Extended Bose–Hubbard model on the body-centred cubic lattice at filling 1/2

Each site of the infinite body-centred cubic lattice holds any number of bosons, n = b†b. A site has 8 neighbours.
H = −Σ_⟨ij⟩ K_ij + Σ_⟨ij⟩ n_i n_j + Σ u_i, with K_ij = b_i†b_j + h.c. and u = 8n(n − 1).
Bound e, the lowest energy per site at mean density ⟨n⟩ = 1/2.

Bounds and percentage ranges are rounded outwards (lower ends down, upper ends up). Gaps and other percentages come from the printed numbers.

Anderson's bound writes H as a sum of overlapping cluster Hamiltonians h, each at least its lowest level. Single bonds need no chemical potential here. Each h conserves N = Σ n, so small N can be diagonalized (levels at or near the minimum are rounded down, to certified floors). For the tail of large N, h is bounded by a sum of one-site floors, since ±K_ij ≤ n_i + n_j, and n_i n_j ≥ 0.
A bond has h = −K₁₂ + n₁n₂ + (1/8)(u₁ + u₂). On |1, 1⟩, |2, 0⟩ (symmetrized) it is [1, −2; −2, 2]. For N = 0…2 the lowest levels are 0, −1.0001, −0.562. For whole n the floor is n² − 2n ≥ n − 2 on each end, so h ≥ N − 4, which is at least −1 from N = 3 on. So e ≥ 4 × (−1.0001) ≥ −4.001.

For the star of bonds around a site, let h be 0.56u − 0.04n at the centre, plus the mean of 0.44u − 0.07n − 4K + 4n n_centre over its 8 neighbours. For N = 0…7 the lowest levels are 0, −1.439, −1.929, −2.191, −2.3057, −2.3057, −2.204, −2.005, and none is below −1.701 from there to N = 19. For whole n the floor is 4.48n² − 8.52n ≥ n − 5.04 on the centre and 0.44n² − 0.94875n ≥ n − 2.1375 on each of 8 tips, so h ≥ N − 22.14, which is at least −2.14 from N = 20 on. The stars add up to H with u replaced by u − 0.11n, so e ≥ 0.055 − 2.3057 ≥ −2.251.

Trial states bound e from above. The best Gutzwiller product of one-site states that was found has probabilities P(0), P(1), … ≈ 0.537, 0.427, 0.035, 0.001, <0.001, … with |⟨b⟩| = 0.66. From its unrounded amplitudes, on-site energy 0.6008, neighbours' interaction 1 and hopping −3.5005 give e ≤ −1.899. Products of clusters of 2 sites, holding 1/8 of the bonds, give −1.914. Those of 4 sites, holding 1/4 of the bonds, give −1.928.

In the table, a cluster's bonds first have equal weights within a class, each with its share of its ends. Then each u, n, K_ij and n_i n_j gets its own weight. The chemical potential is optimized for every entry. Sectors up to the listed N are certified one by one, on symmetric states, which hold the lowest level by Perron–Frobenius. Gaps from the reweighted bounds to −1.928 are relative to T = 3.50, the size of the hopping energy in the cluster product.
clusters | sites | N ≤ | states in the largest sector | e ≥ (equal) | e ≥ (reweighted) | gap | seconds
bonds | 2 | 24 | 13 | −4.001 | −4.001 | 59% | 0.09
4-rings | 4, 4 | 6 | 16 | −2.909 | −2.909 | 28% | 0.09
stars | 9 | 19 | 1665 | −2.259 | −2.251 | 9.2% | 1

Once averaged over the lattice's symmetries, a state has the same ⟨n⟩, ⟨u⟩ and ⟨K⟩ throughout each class, and reweighting exploits that. The optimum of the equally weighted stars has these uncertified averages:
part | averages | its best share of the class's u or K
α: 1 site of degree 8 | ⟨n⟩ = 0.54, ⟨u⟩ = 0.65 | 0.56
β: 8 sites of degree 1 | ⟨n⟩ = 0.46, ⟨u⟩ = 0.42 | 0.44
8 bonds α–β | ⟨K⟩ = 0.91 | 1.00
After reweighting, ⟨u⟩ = 0.53 on sites and ⟨K⟩ = 0.91 on bonds. Leaving the weights of n or of u unoptimized gives −2.251 or −2.255. With all weights free, also making equivalent sites agree on every P(n) up to n = 4 adds nothing visible. At the reweighted optimum (−2.251) the 9-site cluster has N = 4 and 5 with weights 0.50 and 0.50, and P(n) ≈ 0.533, 0.435, 0.032, <0.001, … on a site of degree 8, against 0.536, 0.428, 0.035, 0.001, <0.001, … in the cluster product. Thus −2.251 ≤ e ≤ −1.928, and the Gutzwiller bound is too high by 0.82% to 11% of T.

With the hopping scaled by s, using reweighted stars:
s | e ≥ | Gutzwiller e ≤ | its largest |⟨b⟩|
1/4 | −0.073 | 0.001 | 0
1/2 | −0.527 | −0.257 | 0.61
3/4 | −1.364 | −1.047 | 0.64
5/4 | −3.170 | −2.791 | 0.67
3/2 | −4.108 | −3.708 | 0.68
2 | −6.020 | −5.588 | 0.69
As e is concave in s, the true hopping energy at s = 1 is at least (−6.02 + 1.928)/1 = −4.092 and at most (−1.928 + 0.527)/0.5 = −2.802.